A lower bound from overlapping impurity models for a C₁₃H₁₃ cation with one hexagon in the Hubbard model

The neutral parent is C₁₃H₁₃, with the SMILES [CH2]C(C=C)=Cc1ccc(C=C)cc1. Its 13 carbons, numbered in that order, have one π orbital each, and the 13 bonds are 1–2–3–4, 5–6–…–11, 12–13, 2–5, 6–13 and 9–12. The Hamiltonian is H = −t Σ hᵢⱼ + U Σ nᵢ↑nᵢ↓, where hᵢⱼ = Σσ (c†ᵢσ cⱼσ + h.c.) hops along a bond. Here t = 1 and U = 4, so energies are in units of t.

We bound E₀, the lowest energy of this finite lattice model with 12 π electrons, by writing H as small impurity models plus free electrons.

Bounds are rounded outwards (lower ones down, upper ones up). Gaps and their percentages come from the printed numbers.

The Hückel levels are ±2.242, ±1.905, ±1.484, ±1, ±0.857, ±0.637 and 0, so 12 free electrons close a shell below a gap of 0.637. The best determinant found, which breaks spin symmetry with |n↑ − n↓| up to 0.87, gives −6.887 and a matrix-product state of bond dimension 320 gives E₀ ≤ −8.745. The difference, 1.858, serves as the correlation energy.

Let P be the spin-summed density matrix of free electrons at a temperature τ. For τ = 1, the best of seven tried for single atoms, the chemical potential is −0.23 and the occupations, each rounded from its full value, are 1.76, 1.69, 1.56, 1.37, 1.31, 1.20, 0.89, 0.59, 0.51, 0.45, 0.31, 0.21 and 0.16. In P, atom i is tied to just one other orbital, its bath fᵢ ∝ Σ Pᵢⱼcⱼ over j ≠ i. Since 4n↑n↓ = 2(n − 1)² + 2(n − 1), we take from H, for each atom, the two-orbital piece 2(nᵢ − 1)² − vΣσ(c†ᵢσfᵢσ + h.c.) + a(nᵢ − 1) + b(Σσ f†ᵢσfᵢσ − 1), with fᵢ normalized. What remains has no interaction, and the lowest energies of all the parts add up to a lower bound, although the fᵢ overlap. A piece's lowest energy is taken over all electron numbers. Below, fᵢ is row i of 100P, rounded and without its smallest entries, for the first of the equivalent atoms; v, a and b are tuned; and the slack is the piece's mean in the symmetry-averaged trial state less its bound.

atoms | fᵢ ∝ | v | a | b | energy ≥ | slack
1 | 41c₂ − 3c₄ + 2c₃ + 2c₅ − 2c₆ | 0.36 | 0.95 | 0.16 | −0.2612 | 0.108
2 | 41c₁ + 38c₃ + 38c₅ + 2c₄ − 2c₇ − 2c₁₃ | 0.82 | 0.82 | 0.4 | −0.9355 | 0.166
3 | 43c₄ + 38c₂ + 2c₁ − 2c₆ | 0.58 | 0.74 | 0.3 | −0.5451 | 0.111
4 | 43c₃ − 3c₁ − 3c₅ + 2c₂ | 0.49 | 0.9 | 0.27 | −0.4273 | 0.057
5 | 38c₂ + 38c₆ − 3c₄ + 2c₁ − 2c₈ − 2c₁₂ | 0.5 | 0.94 | 0.25 | −0.4445 | 0.166
6 | 38c₅ + 38c₇ + 38c₁₃ − 5c₉ − 2c₁ − 2c₃ | 0.7 | 0.87 | 0.38 | −0.7392 | 0.147
7, 13 | 41c₈ + 38c₆ − 5c₁₂ − 2c₂ − 2c₁₀ | 0.59 | 0.85 | 0.3 | −0.5683 | 0.122
8, 12 | 41c₇ + 38c₉ − 5c₁₃ − 3c₁₁ − 2c₅ | 0.63 | 0.83 | 0.28 | −0.6310 | 0.112
9 | 38c₈ + 38c₁₀ + 38c₁₂ − 5c₆ + 2c₁₁ | 0.66 | 0.86 | 0.43 | −0.6706 | 0.158
10 | 43c₁₁ + 38c₉ − 2c₇ − 2c₁₃ | 0.6 | 0.82 | 0.37 | −0.5765 | 0.106
11 | 43c₁₀ − 3c₈ − 3c₁₂ + 2c₉ | 0.44 | 0.86 | 0.23 | −0.3592 | 0.066

The 13 pieces add up to at least −7.3577. H's one-body matrix less theirs has eigenvalues e = −2.005, −1.700, −1.396, −1.058, −1.039, −1.038, −1.034, −1.032, −1.031, −0.976, −0.971, −0.914 and −0.876, and the remainder is Σ e(n − 1) over those orbitals, plus (U/2)(12 − 13) = −2. With 12 electrons Σ e(n − 1) is at least −1.403, so E₀ ≥ −2 − 1.403 − 7.3577 = −10.7607. The 13 pieces' slacks add up to 1.553, which is 77% of the 2.0157 between this and the upper bound. The pieces take so much hopping that the gap at the Fermi level shrinks from 0.637 to almost nothing in the remainder.

With P unrounded, τ sets how far the baths reach. A piece can also be a bond with its baths (orthogonalized to it and each other), any one-body terms and tuned shares of U. Each bound is found and verified in about 0.3 s for atoms and 1.3 s for bonds, and gaps are shares of the correlation energy.

τ | neighbours' share of Σ Pᵢⱼ², i ≠ j | E₀ ≥ from 13 atoms | gap | E₀ ≥ from 13 bonds | gap
0.1 | 86% | −11.556 | 151% | −9.971 | 66%
0.2 | 89% | −11.361 | 141% | −9.938 | 64%
0.3 | 92% | −11.173 | 131% | −9.874 | 61%
0.5 | 96% | −10.882 | 115% | −9.699 | 51%
0.7 | 98% | −10.764 | 109% | −9.574 | 45%
1 | 99% | −10.733 | 107% | −9.496 | 40%
2 | 99.9% | −10.832 | 112% | −9.618 | 47%

At τ = 1, the 16 connected triples with their baths (up to six orbitals, 38 s) give E₀ ≥ −9.217, a gap of 25%. Without baths, the bounds and gaps are −16.253 (404%) for atoms, −13.010 (230%) for bonds, −10.725 (107%) for triples and −9.809 (57%) for connected sets of four. At best, −9.217 ≤ E₀ ≤ −8.745. At other U, the best of those temperatures give:

U | best determinant | E₀ ≤ | τ | E₀ ≥ from atoms | gap | τ | E₀ ≥ from bonds | gap
0.5 | −14.848 | −14.909 | 0.1 | −14.997 | 144% | 0.1 | −14.938 | 48%
1 | −13.449 | −13.694 | 0.1 | −14.005 | 127% | 0.1 | −13.794 | 41%
2 | −10.679 | −11.627 | 0.5 | −12.621 | 105% | 0.7 | −11.993 | 39%
8 | −4.231 | −5.984 | 2 | −8.855 | 164% | 2 | −7.277 | 74%